Bazley against Temple for masses 1/2, 1 and ∞ and charges −3/2, −1 and 3

In the 3D continuum (ħ = 1), three particles with masses 1/2, 1 and ∞ and charges −3/2, −1 and 3 have
H = p₁² + p₂²/2 + 3/(2r₁₂) − 9/(2r₁₃) − 3/r₂₃.
E is the bottom of the spectrum, with particle 3 fixed.

Final and intermediate bounds are rounded outwards (lower ones down, upper ones up). Gaps come from the printed bounds.

1. Bazley's projection. Without 3/(2r₁₂) the ground state is exp(−9r₁₃/4 − 3r₂₃), at −81/16 − 9/2 = −153/16, and the next level is 27/8 higher. That alone gives E ≥ −9.563. The bare ground state has ⟨r₁₂⟩ = 3/(9/2) + 3/6 − (3·(9/4)² + 7·(9/4)·3 + 3·3²)/(2·(21/4)³) ≤ 0.8577, so by Cauchy–Schwarz 3/(2r₁₂) is at least (3/2)/0.8577 times its projector. That lifts this one state and leaves the next level where it is.
E ≥ −153/16 + min((3/2)/0.8577, 27/8) ≥ −7.814. It also shows that H's second level is at least −6.188.

2. Unscreened exponents. For ψ = exp(−2.25r₁₃ − 3r₂₃),
Hψ/ψ = −9.5625 + 3/(2r₁₂).
1/r₁₃ has mean and standard deviation 2.25, and 1/r₂₃ has 3, independently. Particle 2's cloud has the potential 1/r − (3 + 1/r)e^(−6r), and ⟨1/r₁₂²⟩ = ∫k dk/((1 + k²/20.25)(1 + k²/36))².
⟨1/r₁₂⟩ = 2.25·3·(2.25² + 3·2.25·3 + 3²)/5.25³ ≈ 1.6005831
⟨1/r₁₂²⟩ = 2·6.75²·14.0625/3.9375² − 8·6.75⁴·ln(3/2.25)/3.9375³ ≈ 4.3901179, so Var(1/r₁₂) ≈ 1.8283
⟨1/(r₁₂r₁₃)⟩ = 2.25²·3·8.25/5.25² ≈ 4.5459184, so their covariance is about 0.94461
⟨1/(r₁₂r₂₃)⟩ = 3²·2.25·7.5/5.25² ≈ 5.5102041, so their covariance is about 0.70845
H's mean is −9.5625 + (3/2)·1.6005831, between −7.162 and −7.161, so E ≤ −7.161. Its variance, about (9/4)·1.8283, is at most 4.114.
Temple's inequality, mean − variance/(second level − mean), gives E ≥ −7.162 − 4.114/(7.161 − 6.188) ≥ −11.391.

3. Screened exponents. For ψ = exp(−1.9r₁₃ − 2.7r₂₃),
Hψ/ψ = −7.255 − 0.7/r₁₃ − 0.3/r₂₃ + 3/(2r₁₂).
1/r₁₃ has mean and standard deviation 1.9, and 1/r₂₃ has 2.7, independently.
⟨1/r₁₂⟩ = 1.9·2.7·(1.9² + 3·1.9·2.7 + 2.7²)/4.6³ ≈ 1.3855891
⟨1/r₁₂²⟩ = 2·5.13²·10.9/3.68² − 8·5.13⁴·ln(2.7/1.9)/3.68³ ≈ 3.2964096, so Var(1/r₁₂) ≈ 1.37655
⟨1/(r₁₂r₁₃)⟩ = 1.9²·2.7·7.3/4.6² ≈ 3.3626229, so their covariance is about 0.730004
⟨1/(r₁₂r₂₃)⟩ = 2.7²·1.9·6.5/4.6² ≈ 4.2547968, so their covariance is about 0.513706
H's mean is −7.255 − 0.7·1.9 − 0.3·2.7 + (3/2)·1.3855891, between −7.317 and −7.316, so E ≤ −7.316. Its variance, about (0.7·1.9)² + (0.3·2.7)² + (9/4)·1.37655 − 2.1·0.730004 − 0.9·0.513706, is at most 3.527.
Temple's inequality gives E ≥ −7.317 − 3.527/(7.316 − 6.188) ≥ −10.444.

4. Retuned exponents, aimed at Temple's bound. For ψ = exp(−2.02r₁₃ − 2.84r₂₃),
Hψ/ψ = −8.1132 − 0.46/r₁₃ − 0.16/r₂₃ + 3/(2r₁₂).
1/r₁₃ has mean and standard deviation 2.02, and 1/r₂₃ has 2.84, independently.
⟨1/r₁₂⟩ = 2.02·2.84·(2.02² + 3·2.02·2.84 + 2.84²)/4.86³ ≈ 1.467113
⟨1/r₁₂²⟩ = 2·5.7368²·12.146/3.9852² − 8·5.7368⁴·ln(2.84/2.02)/3.9852³ ≈ 3.694415, so Var(1/r₁₂) ≈ 1.5420
⟨1/(r₁₂r₁₃)⟩ = 2.02²·2.84·7.7/4.86² ≈ 3.777803, so their covariance is about 0.81423
⟨1/(r₁₂r₂₃)⟩ = 2.84²·2.02·6.88/4.86² ≈ 4.745740, so their covariance is about 0.57914
H's mean is −8.1132 − 0.46·2.02 − 0.16·2.84 + (3/2)·1.467113, between −7.297 and −7.296, so E ≤ −7.296. Its variance, about (0.46·2.02)² + (0.16·2.84)² + (9/4)·1.5420 − 1.38·0.81423 − 0.48·0.57914, is at most 3.138.
Temple's inequality gives E ≥ −7.297 − 3.138/(7.296 − 6.188) ≥ −10.130.

Result: −7.814 ≤ E ≤ −7.316. Relative to the trial state's total binding, 7.316, the gaps are 30.7% (no repulsion), 6.8% (Bazley), 55.7% (Temple, unscreened exponents), 42.8% (Temple, screened exponents) and 38.5% (Temple, retuned exponents). A large basis gives −7.398 (uncertified), 0.416 above the lower bound and 0.082 below the upper. By Eckart's inequality, the ground state's weight in exp(−1.9r₁₃ − 2.7r₂₃) is at least (7.316 − 6.188)/(7.814 − 6.188) ≥ 0.69.